Temple and Schur bounds for Cu₄ as an open chain of 4

All 4 sites are Cu²⁺ (s = 1/2). H = Σ J Sᵢ·Sⱼ over 3 bonds (model values, cm⁻¹):
J = 40 on 1–2
J = 22 on 2–3
J = 15 on 3–4
Bound E(S), the lowest energy of total spin S, and find the ground state's spin.

Bounds are rounded outwards (lower ones down, upper ones up), and the squared elements w and the terms of Schur's sum are rounded up. Errors and differences come from the printed numbers.

With S(…) summing spins, H is H₀ = 40 S₁·S₂ + 15 S(1,2,4)·S₃ plus V = −15 S₁·S₃ + 7 S₂·S₃. If S(1,2) and S(1,2,4) have spins a and b, H₀ has Kambe's levels ε = 20 a(a+1) − 7.5 b(b+1) + 7.5 S(S+1) − 35.625. Piece by piece,
  −15 S₁·S₃ ≥ −15×(1/2)×(1/2) = −3.75
  7 S₂·S₃ ≥ −7×(1/2)×(1/2 + 1) = −5.25
So V ≥ −3.75 − 5.25 = −9.

By Weyl, a sector's nth level is at least its nth ε − 9; ρ is this bound for n = 2. Its first Kambe state has ⟨H⟩ = η ≥ E, where each bond of V adds J × projection factors × the dot product of the groups it joins. V's squared elements w to other states follow from 6j symbols, and only nonzero ones are listed. Temple gives E ≥ η − Σw/(ρ − η) if η < ρ. The Schur complement gives E ≥ L if L < ρ and Σ w/(ε − 9 − L) ≤ η − L.

S = 1, 3 multiplets: (a, b) = (0, 1/2) at ε = −26.25, (1, 3/2) at −8.75, (1, 1/2) at 13.75.
  η = −26.25 + 0 + 0 = −26.25, and ρ = −17.75.
  To (1, 3/2) at −8.75: w = (−15 − 7)²×1/6 < 80.67
  To (1, 1/2) at 13.75: w = (−15 − 7)²×1/48 < 10.09
  Temple: E ≥ −26.25 − 90.76/8.5 ≥ −36.93, worse than Weyl's −35.25.
  Schur: L = −32.14 works, as 80.67/14.39 + 10.09/36.89 ≤ 5.606 + 0.274 = 5.88 ≤ 5.89.

S = 0, 2 multiplets: (a, b) = (0, 1/2) at ε = −41.25, (1, 1/2) at −1.25.
  η = −41.25 + 0 + 0 = −41.25, and ρ = −10.25.
  To (1, 1/2) at −1.25: w = (−15 − 7)²×3/16 = 90.75
  Temple: E ≥ −41.25 − 90.75/31 ≥ −44.18.
  Schur: L = −43.95 works, as 90.75/33.7 ≤ 2.693 ≤ 2.7.

Diagonalization certifies −29.717 ≤ E(1) ≤ −29.716. Errors from that upper end, relative to η − E ≈ −26.25 + 29.716 = 3.466, with Schur and Ritz keeping the lowest Kambe states exactly:
  Weyl: ≥ −35.25 (160%)
  Temple: ≥ −36.93 (208%)
  1 state: ≥ −32.14 (70%), ≤ −26.25 (100%)
  2 states: ≥ −29.745 (0.84%), ≤ −29.58 (3.9%)
Second-order perturbation theory, −26.25 − 80.67/17.5 − 10.09/40 ≈ −31.11, is too low by 40% of η − E.

For other spins Weyl gives E(2) ≥ 12.25 from (1, 3/2). So S = 0 is lowest, by between −29.717 + 41.25 = 11.533 and −29.716 + 43.95 = 14.234 cm⁻¹.